Order of two Bloch levels at Γ in a face-centred orthorhombic lattice with space group Fdd2

A particle in the infinite continuum has H = −∇² + V, with

V = −4 C₁ − 2.5 C₂
C₁ = cos(x + y) cos z + cos(x − y) sin z
C₂ = cos(x + 3y) cos z − cos(x − 3y) sin z

The coordinates are the phases bᵢ·r of the conventional cell's reciprocal basis, so ∇² = ∂x² + 1.5∂y² + 2∂z², with energies in units of ħ²b₁²/2m. Reciprocal vectors G = (h, j, l) have integer entries that are all even or all odd, and |G|² = h² + 1.5j² + 2l².

At Bloch vector k = (0, 0, 0), sector A is odd under (x, y, z) → (−x + π/2, y + π/2, z + π/2) and (x + π/2, −y + π/2, z + π/2). Sector B is even under (−x + π/2, y + π/2, z + π/2), and odd under (−x, −y, z). Bound their lowest levels, E_A and E_B, and Δ = E_B − E_A.

Bounds are rounded outwards (lower ones down, upper ones up), and each term in a sum's upper bound is rounded up. Percentages and bounds on Δ come from the printed numbers.

Term by term V ≥ −(4×2 + 2.5×2) = −13, and subdividing the cell proves V ≥ v = −6.68.

Sector A has symmetrized waves of kinetic energy 4, 4.5, 4.5, …, of which five are needed.

function | kinetic energy t | mean square
f₁ = cos 2x | 4 | 1/2
f₂ = cos(x + y) sin z + cos(x − y) cos z | 4.5 | 1/2
f₃ = cos(3x + y) cos z + cos(3x − y) sin z | 12.5 | 1/2
f₄ = cos(x + 3y) sin z − cos(x − 3y) cos z | 16.5 | 1/2
f₅ = cos(3x + 3y) cos z − cos(3x − 3y) sin z | 24.5 | 1/2

C₁f₁ = (1/2) f₂ + (1/2) f₃
C₂f₁ = −(1/2) f₄ + (1/2) f₅
Vf₁ = −2 f₂ − 2 f₃ + 1.25 f₄ − 1.25 f₅

So f₁ has energy θ = 4, and squared couplings (after normalization) w₂ = 2² = 4, w₃ = 2² = 4, w₄ = 1.25² = 1.5625 and w₅ = 1.25² = 1.5625. W = V − v is nonnegative with mean 6.68 in f₁, so Cauchy–Schwarz gives W ≥ |Wf₁⟩⟨Wf₁|/⟨f₁, Wf₁⟩ (Aronszajn). This rank-one term lifts the lowest level of −∇² + v from −2.68 to at least E, for any E between that and the next level, −2.18, at which Σ w/(t + v − E) ≤ 6.68²/(E + 2.68) − 6.68. At E = −2.23 the left side is 4/0.05 + 4/8.05 + 1.5625/12.05 + 1.5625/20.05 ≤ 80.000 + 0.497 + 0.130 + 0.078 = 80.705 and the right is at least 92.48, so E_A ≥ −2.23. V averages 0 in f₂, so f₁ + u f₂ has energy (4 − 4 u + 4.5 u²)/(1 + u²), and u = 0.88 gives E_A ≤ 2.24.

Sector B starts at t = 4, 4.5, 4.5, …, of which five are needed.

function | t | mean square
g₁ = sin 2x | 4 | 1/2
g₂ = sin(x + y) sin z + sin(x − y) cos z | 4.5 | 1/2
g₃ = sin(3x + y) cos z + sin(3x − y) sin z | 12.5 | 1/2
g₄ = sin(x + 3y) sin z − sin(x − 3y) cos z | 16.5 | 1/2
g₅ = sin(3x + 3y) cos z − sin(3x − 3y) sin z | 24.5 | 1/2

C₁g₁ = (1/2) g₂ + (1/2) g₃
C₂g₁ = −(1/2) g₄ + (1/2) g₅
Vg₁ = −2 g₂ − 2 g₃ + 1.25 g₄ − 1.25 g₅

Here θ = 4, and w₂ = 2² = 4, w₃ = 2² = 4, w₄ = 1.25² = 1.5625 and w₅ = 1.25² = 1.5625. Now W has mean 6.68, and E = −2.23 lies between −2.68 and −2.18. The sum is 4/0.05 + 4/8.05 + 1.5625/12.05 + 1.5625/20.05 ≤ 80.000 + 0.497 + 0.130 + 0.078 = 80.705, against 6.68²/0.45 − 6.68 ≥ 92.48, so E_B ≥ −2.23. V averages 0 in g₂, so g₁ + u g₂ has energy (4 − 4 u + 4.5 u²)/(1 + u²), and u = 0.88 gives E_B ≤ 2.24.

So far −4.47 ≤ Δ ≤ 4.47, which leaves the order open. Now let P project on a sector's n functions of least kinetic energy, listed above or not. Ritz's upper bound ignores the rest. Schur's lower bound keeps the couplings to them, but lowers V to −6.68 among them. Aronszajn's lowers W = V + 6.68 ≥ 0 to WP(PWP)⁻¹PW, and also bounds the second level, which Temple's inequality needs.

sector | n | Ritz (upper) | Schur | Aronszajn | Temple | (upper − best lower)/splitting | time
A | 1 | 4.00 | −2.83 | −2.23 | no bound | 935% | 4 ms
A | 3 | 2.24 | −2.01 | −0.97 | no bound | 482% | 4 ms
A | 7 | 1.28 | 0.82 | 0.89 | −2.10 | 59% | 4 ms
A | 16 | 1.076 | 0.994 | 0.999 | 0.064 | 12% | 5 ms
A | 36 | 1.0186 | 1.0104 | 1.0107 | 0.8606 | 1.2% | 7 ms
A | 81 | 1.01181 | 1.01169 | 1.01169 | 1.00775 | 0.018% | 16 ms
A | 179 | 1.01170081 | 1.01170065 | 1.01170064 | 1.01169054 | 2.4×10⁻⁵% | 53 ms
B | 1 | 4.00 | −2.83 | −2.23 | no bound | 935% | 2 ms
B | 3 | 2.24 | 1.07 | 1.29 | −25.60 | 143% | 2 ms
B | 8 | 1.90 | 1.58 | 1.61 | −0.24 | 44% | 7 ms
B | 18 | 1.732 | 1.658 | 1.662 | 1.098 | 11% | 3 ms
B | 41 | 1.6787 | 1.6775 | 1.6775 | 1.6536 | 0.18% | 5 ms
B | 94 | 1.677735 | 1.677662 | 1.677664 | 1.675290 | 0.011% | 14 ms
B | 209 | 1.67766906 | 1.67766896 | 1.67766895 | 1.67766360 | 1.5×10⁻⁵% | 56 ms

Hence 0.66596815 ≤ Δ ≤ 0.66596841, and A is lower. Among all the levels at this k (uncertified), E_A is band 2 and E_B is band 3.

First-order perturbation theory gives Δ = 0, missing the splitting. Second order gives 4 − 4/0.5 − 4/8.5 − 1.5625/12.5 − 1.5625/20.5 ≈ −4.672 for A, which is provably too low, by about 853% of |Δ|. For B it gives 4 − 4/0.5 − 4/8.5 − 1.5625/12.5 − 1.5625/20.5 ≈ −4.672, which is provably too low, by about 953% of |Δ|.

Against E_B ≈ 1.6777, at n = 8 the Ritz value, 1.8916, is 0.2139 too high and the Schur bound, 1.5810, is 0.0967 too low. The omitted part of the state has mean kinetic energy 20 and mean potential −1.9 (uncertified), where the bound assumes −6.68. Giving every omitted function the least of their kinetic energies, 16.5, makes the Schur bound 1.4515, which multiplies its error by 2.3. Using the floor −13 instead makes the Schur bound 1.0718, which multiplies its error by 6.3.